Quantum free energy of scalar vibrations on a two-dimensional net with coordination 5 and 6 at T = 1/10

The infinite net has sites A, B, C and D in each cell (r₁,r₂). The bonds are A–B, A–B(−1,0), A–C, A–C(0,−1), A–D(−1,0), A–D(0,−1), B–C, B–D, B–D(0,−1), C–D, C–D(−1,0) and their translates, where a bare letter means cell 0. Each site has one displacement u, with mass 1 on A, D and 2 on B, C and a pinning energy (1/2)u². Bonds have energy ½κ(u − u′)², with κ = 1 on every bond. With ħ and Boltzmann's constant 1, bound W, the excess of the quantum over the classical free energy per mode.

Bounds are rounded outwards (lower ones down, upper ones up), and the gaps between them come from the printed numbers. The factor by which the site weights grow is rounded up to a multiple of 1/2.

W is the mean of g = T ln(sinh y/y), y = 5√x, over the eigenvalues x = ω² of D, the matrix of force constants with each row divided by the mass of its site. As a sum of T ln(1 + x/ν²) over Matsubara frequencies ν, g(x) has derivatives of alternating sign. The absolute entries of D map the site weights (3, 1, 1, 3) to (31, 19/2, 19/2, 31), at most 21/2 times as much, so x ≤ 21/2, and pinning gives x ≥ 1/2.

Each of the two sites A and D has four springs to mass 2 and two springs to mass 1, so Dᵢᵢ = 7 and (D²)ᵢᵢ = 7² + 4×1/2 + 2×1 = 53.
Each of the two sites B and C has one spring to mass 2 and four springs to mass 1, so Dᵢᵢ = 3 and (D²)ᵢᵢ = 3² + 1/4 + 4×1/2 = 45/4.

For k = 0, 1, …, the moments mₖ = ⟨xᵏ⟩ begin 1, 5, 257/8, 1867/8, 57593/32, 458685/32, 14906381/128, 122810915/128. The means of (21/2 − x)xᵏ begin 11/2, 163/8, 1663/16, 20821/32, 292083/64, 4358389/128. Those of (x − 1/2)xᵏ begin 9/2, 237/8, 3477/16, 53859/32, 859777/64, 13989011/128, and with both factors 141/8, 375/4, 9579/16, 135631/32.

A Gauss, Radau or Lobatto rule replaces the spectrum by a few weighted nodes with the same moments up to order K, fixing none, one or both ends of x's range as nodes. The others are the roots of a polynomial that is orthogonal under the weight which vanishes at those ends. The rule integrates a Hermite interpolant of g, whose remainder has one sign, so rules with a node at 1/2 give lower bounds and the others upper bounds.
K = 1: Lobatto gives (11/20) g(1/2) + (9/20) g(21/2) ≈ 0.0868 + 0.5726, so W ≥ 0.659.
   Gauss gives g(5), so W ≤ 0.808.
K = 2: Radau gives (19/73) g(1/2) + (54/73) g(79/12) ≈ 0.041 + 0.709, so W ≥ 0.750.
   Radau gives (242/299) g(163/44) + (57/299) g(21/2) ≈ 0.540 + 0.243, so W ≤ 0.783.
K = 3: Lobatto gives 0.1843 g(1/2) + 0.7059 g(250/47) + 0.1098 g(21/2) ≈ 0.0291 + 0.5925 + 0.1397, so W ≥ 0.761.
   Gauss, from the roots of 152x² − 1552x + 2877, gives 0.5197 g(2.434) + 0.4803 g(7.777) ≈ 0.263 + 0.510, so W ≤ 0.773.
K = 4: Radau, from the roots of 1426x² − 16157x + 37503, gives 0.08489 g(1/2) + 0.5046 g(3.258) + 0.41047 g(8.0723) ≈ 0.0134 + 0.3094 + 0.4457, so W ≥ 0.7685.
   Radau, from the roots of 2226x² − 20777x + 34903, gives 0.46026 g(2.197) + 0.49907 g(7.137) + 0.040673 g(21/2) ≈ 0.2170 + 0.5027 + 0.0518, so W ≤ 0.7715.
K = 5: Lobatto, from the roots of 150426x² − 1585157x + 3322003, gives 0.06265 g(1/2) + 0.47483 g(2.8862) + 0.44173 g(7.6516) + 0.02079 g(21/2) ≈ 0.00989 + 0.26884 + 0.46429 + 0.02645, so W ≥ 0.7694.
   Gauss, from the roots of 121356x³ − 1821220x² + 7815689x − 8893209, gives 0.33432 g(1.8074) + 0.33217 g(4.8640) + 0.3335 g(8.336) ≈ 0.1379 + 0.2635 + 0.3693, so W ≤ 0.7707.

Gaps are relative to the last row's midpoint, W ≈ 0.770, and some odd K are skipped.
K | W ≥ | W ≤ | gap/W
6 | 0.77004 | 0.77052 | 0.062%
7 | 0.77014 | 0.77037 | 0.030%
8 | 0.770273 | 0.770348 | 0.0097%
10 | 0.770309 | 0.770326 | 0.0022%
12 | 0.7703159 | 0.7703190 | 0.00040%
14 | 0.77031770 | 0.77031830 | 7.8×10⁻⁵%
These rules and 20 exact moments took 0.1 s. The Wigner–Kirkwood series begins with about 2.083 − 11.15 + 128.6 − 1860 ≈ −1740, with growing terms. Over a range of T, K = 8 gives:
T | W ≥ | W ≤
2/5 | 0.414481 | 0.414482
1/5 | 0.607319 | 0.607331
1/10 | 0.770273 | 0.770348
1/20 | 0.88632 | 0.88646
1/40 | 0.96167 | 0.96184

Doubling the mass of every C changes the moments to 1, 37/8, 239/8, 14033/64, 217343/128, …, and K = 14 then gives 0.7176333 ≤ W′ ≤ 0.7176350. The reduced isotopic partition-function ratio r per C has ln r = 4(W − W′)/T, so 2.107308 ≤ ln r ≤ 2.107400, where Bigeleisen and Mayer's first-order formula gives 6.25.